Borromean windows of AABC and its parts, in Gaussian wells

Particles move in the three-dimensional continuum at zero total momentum, with H = Σkᵢpᵢ² + gΣxᵢⱼ v(rᵢⱼ), p = −i∇ and v(r) = −exp(−r²). Here k = ħ²/2m is 1/4 for A, 1/2 for B and 1 for C, and x is 0.67 for AA, 1 for AB, 1.4 for AC and 1.6 for BC. Like particles are bosons. For AAB, AAC, ABC and AABC, numbered as written, bound the critical g above which H has negative spectrum. Which can be bound while none of their parts is?

Bounds are rounded outwards (lower ones down, upper ones up), which can only narrow a proved window. The table's ratios come from the printed bounds, and are also rounded outwards.

Counting nodes at zero energy shows that p² + gv first binds at g₀ ∈ [2.684, 2.6841]. So a pair binds at g₀(kᵢ + kⱼ)/x, which is in [2.002, 2.004] for AA, [2.013, 2.014] for AB, [2.396, 2.397] for AC and [2.516, 2.517] for BC.
If the kinetic energy T is at least Σaᵢⱼpᵢⱼ², with each pᵢⱼ conjugate to rᵢⱼ, then H ≥ 0 for g ≤ g₀ min(a/x). The naive shares (kᵢ + kⱼ)/(number of bodies − 1) drop each pair's overall motion, and Hall and Post's (kᵢ + kⱼ)(mᵢ + mⱼ)/Σm do not. Better still, take a simplex with squared edges Dᵢⱼ, put (Dⱼₗ − Dᵢₗ)/2Dᵢⱼ of each spectator's pₗ into pᵢⱼ, match T whenever pᵢ = −pⱼ and the rest vanish, and tune D until a is nearly proportional to x. Shares and their equations are exact rationals, used unrounded, and decimals of a/x are rounded down. In the other direction, a trial state has negative energy above g = ⟨T⟩/⟨−Σxv⟩.

AAB. For AA and AB, the naive a/x = (0.3731, 3/8) gives 1.001, and Hall and Post's (0.5970, 9/20) gives 1.207. Edges D₁₂ = 14 and D₁₃ = 17 give p₁₂ = (p₁ − p₂)/2 and p₁₃ = (p₁ − p₃)/2 + (3/34)p₂. Matching needs
a₁₂ + 0.3391 a₁₃ ≈ 0.5
(1/4) a₁₂ + 1.3460 a₁₃ ≈ 0.75
so T ≈ 0.3320 p₁₂² + 0.4955 (p₁₃² + p₂₃²). Now a/x ≥ (0.4954, 0.4955), and nothing binds up to 1.329. A Gaussian with ⟨r²⟩ ≈ (2.67, 3.14) has ⟨T⟩ ≤ 0.9891 and ⟨Σxv⟩ ≤ −0.5115, so its energy is negative from g = 1.934.

AAC. For AA and AC, the naive a/x = (0.3731, 0.4464) gives 1.001, and Hall and Post's (0.6633, 0.4960) gives 1.331. Edges D₁₂ = 7 and D₁₃ = 12 give p₁₂ = (p₁ − p₂)/2 and p₁₃ = (p₁ − p₃)/2 + (5/24)p₂. Matching needs
a₁₂ + (49/288) a₁₃ = 1/2
(1/4) a₁₂ + (865/576) a₁₃ = 5/4
so T = (620/1681) p₁₂² + (1296/1681) (p₁₃² + p₂₃²). Now a/x ≥ (0.5504, 0.5506), and nothing binds up to 1.477. A Gaussian with ⟨r²⟩ ≈ (2.21, 3.37) has ⟨T⟩ ≤ 1.407 and ⟨Σxv⟩ ≤ −0.6503, so its energy is negative from g = 2.164.

ABC. For AB, AC and BC, the naive a/x = (3/8, 0.4464, 15/32) gives 1.006, and Hall and Post's (9/14, 0.6377, 0.4017) gives 1.078. Edges D₁₂ = 23, D₁₃ = 33 and D₂₃ = 37 give p₁₂ = (p₁ − p₂)/2 + (2/23)p₃, p₁₃ = (p₁ − p₃)/2 + (7/33)p₂ and p₂₃ = (p₂ − p₃)/2 + (5/37)p₁. Matching needs
a₁₂ + 0.0829 a₁₃ + 0.1331 a₂₃ ≈ 0.75
0.1706 a₁₂ + a₁₃ + 0.4034 a₂₃ ≈ 1.25
0.3445 a₁₂ + 0.5071 a₁₃ + a₂₃ ≈ 1.5
so T ≈ 0.5641 p₁₂² + 0.7883 p₁₃² + 0.9059 p₂₃². Now a/x ≥ (0.5640, 0.5630, 0.5661), and nothing binds up to 1.511. A Gaussian with ⟨r²⟩ ≈ (2.40, 3.16, 3.54) has ⟨T⟩ ≤ 1.668 and ⟨Σxv⟩ ≤ −0.7540, so its energy is negative from g = 2.213.

AABC. For AA, AB, AC and BC, the naive a/x = (0.2487, 1/4, 0.2976, 5/16) gives 0.667, and Hall and Post's (0.5427, 9/22, 0.4058, 0.2556) gives 0.686. Edges D₁₂ = 66, D₁₃ = 81, D₁₄ = 115 and D₃₄ = 129 give p₁₂ = (p₁ − p₂)/2, p₁₃ = (p₁ − p₃)/2 + (5/54)p₂ + (7/81)p₄, p₁₄ = (p₁ − p₄)/2 + (49/230)p₂ + (24/115)p₃ and p₃₄ = (p₃ − p₄)/2 + (17/129)(p₁ + p₂). Matching needs
a₁₂ + 0.3320 a₁₃ + 0.1647 a₁₄ ≈ 0.5
(1/4) a₁₂ + 1.3512 a₁₃ + 0.0849 a₁₄ + 0.1356 a₃₄ ≈ 0.75
(1/4) a₁₂ + 0.1711 a₁₃ + 1.5084 a₁₄ + 0.3991 a₃₄ ≈ 1.25
0.6878 a₁₃ + 1.0045 a₁₄ + a₃₄ ≈ 1.5
so T ≈ 0.2732 p₁₂² + 0.4033 (p₁₃² + p₂₃²) + 0.5640 (p₁₄² + p₂₄²) + 0.6561 p₃₄². Now a/x ≥ (0.4078, 0.4032, 0.4028, 0.4100), and nothing binds up to 1.081. A Gaussian with ⟨r²⟩ ≈ (2.20, 2.62, 3.42, 3.83) has ⟨T⟩ ≤ 2.102 and ⟨Σxv⟩ ≤ −1.322, so its energy is negative from g = 1.591.

Sums of correlated Gaussians (their number and time in brackets) give upper bounds. The last column is the critical g relative to the g at which one of the cluster's pairs first binds, so it is at most 1.
cluster | critical g ≥ | ≤, small basis | ≤, large basis | ratio
AAB | 1.329 | 1.593 (8, 0.1 s) | 1.585 (32, 1.2 s) | [0.663, 0.792]
AAC | 1.477 | 1.770 (8, 0.2 s) | 1.760 (32, 1.3 s) | [0.737, 0.880]
ABC | 1.511 | 1.825 (8, 0.1 s) | 1.803 (32, 0.8 s) | [0.750, 0.896]
AABC | 1.081 | 1.381 (10, 0.3 s) | 1.372 (48, 4.0 s) | [0.539, 0.686]
AAB is bound with no bound part for 1.585 < g ≤ 2.002. AAC is bound with no bound part for 1.760 < g ≤ 2.002. ABC is bound with no bound part for 1.803 < g ≤ 2.013. AABC has negative spectrum before any pair does, but AAB is only excluded up to 1.329, so which of them binds first is undecided.